A ring of 18 squares around 2/5 of a flux quantum

A B C D E
F ○ ○ G H
I ○ ○ J ·
K L M N ·
O P Q R ·

A flux f = 2/5 threads the hole ○, and the lettered unit squares are field-free, with Neumann walls. Bound the lowest eigenvalue λ₁ of the continuum magnetic Laplacian.

Bounds, including those on the difference between two levels, are rounded outwards (lower ones down, upper ones up). Gaps and that difference come from the printed bounds.

For an upper bound, let ψ have constant modulus, and let its phase change only across the strips from the hole to the outside: B, C, F, I and J of length 1; GH, LP and MQ of length 2. They add like resistors, to Σ1/length = 13/2, so λ₁ ≤ (4π/5)²/(18×13/2) ≤ 0.0540.

From below, split ψ into its means on the squares and a remainder, which costs at least π². That gives 1/λ₁ ≤ 1/a + 1/π², where a is the lowest level of the squares' graph Laplacian, with the phase 4π/5 on KL and OP. Less 0.0308, that matrix has these Gaussian pivots:

square | neighbours | diagonal | pivot
A | B F | 1.9692 | 1.969
B | A C | 1.9692 | 1.461
C | B D | 1.9692 | 1.285
D | C E G | 2.9692 | 2.191
E | D H | 1.9692 | 1.513
F | A I | 1.9692 | 1.147
G | D H J | 2.9692 | 2.353
H | E G | 1.9692 | 0.569
I | F K | 1.9692 | 1.050
J | G N | 1.9692 | 0.957
K | I L O | 2.9692 | 1.977
L | K M P | 2.9692 | 2.463
M | L N Q | 2.9692 | 2.563
N | J M R | 2.9692 | 1.534
O | K P | 1.9692 | 1.339
P | L O Q | 2.9692 | 1.346
Q | M P R | 2.9692 | 1.307
R | N Q | 1.9692 | 0.0013

All 18 are positive, so a > 0.0308 and λ₁ ≥ 0.0307. On Crouzeix–Raviart triangles of diameter h:

h | edges | Liu's bound | linear Ritz | gap/Ritz | time
1 | 122 | 0.0331 | 0.0392 | 16% | 10 ms
1/2 | 460 | 0.0346 | 0.0371 | 6.7% | 20 ms
1/4 | 1784 | 0.03534 | 0.03629 | 2.6% | 40 ms
1/8 | 7024 | 0.03561 | 0.03600 | 1.1% | 0.2 s

Given Liu's bound on a higher level, Lehmann–Goerisch with quartic elements encloses two.

f | graph bound | given | λ₁ | λ₂ | strips' bound
1/10 | 0.00205 | λ₃ ≥ 0.309 | 0.002395 to 0.002396 | 0.1778 to 0.1779 | π²/2925 ≤ 0.00338
1/5 | 0.00817 | λ₃ ≥ 0.342 | 0.009508 to 0.009510 | 0.1496 to 0.1497 | 4π²/2925 ≤ 0.0135
3/10 | 0.0180 | λ₃ ≥ 0.376 | 0.02103 to 0.02104 | 0.1196 to 0.1197 | π²/325 ≤ 0.0304
2/5 | 0.0307 | λ₃ ≥ 0.404 | 0.03580 to 0.03581 | 0.09301 to 0.09302 | 16π²/2925 ≤ 0.0540
9/20 | 0.0368 | λ₃ ≥ 0.412 | 0.04281 to 0.04283 | 0.08294 to 0.08295 | 9π²/1300 ≤ 0.0684
1/2 | 0.0397 | λ₃ ≥ 0.414 | 0.04615 to 0.04616 | 0.07858 to 0.07859 | π²/117 ≤ 0.0844

At f = 1/2 they avoid crossing by 0.0324 to 0.0325, and the lower quartic state has these probabilities, in percent and uncertified:

0.2 0.2 1.5 3.6 4.6
1.3   ○   ○ 5.0 5.1
3.8   ○   ○ 7.1   ·
6.7 8.0 8.8 8.7   ·
8.1 8.7 9.2 9.4   ·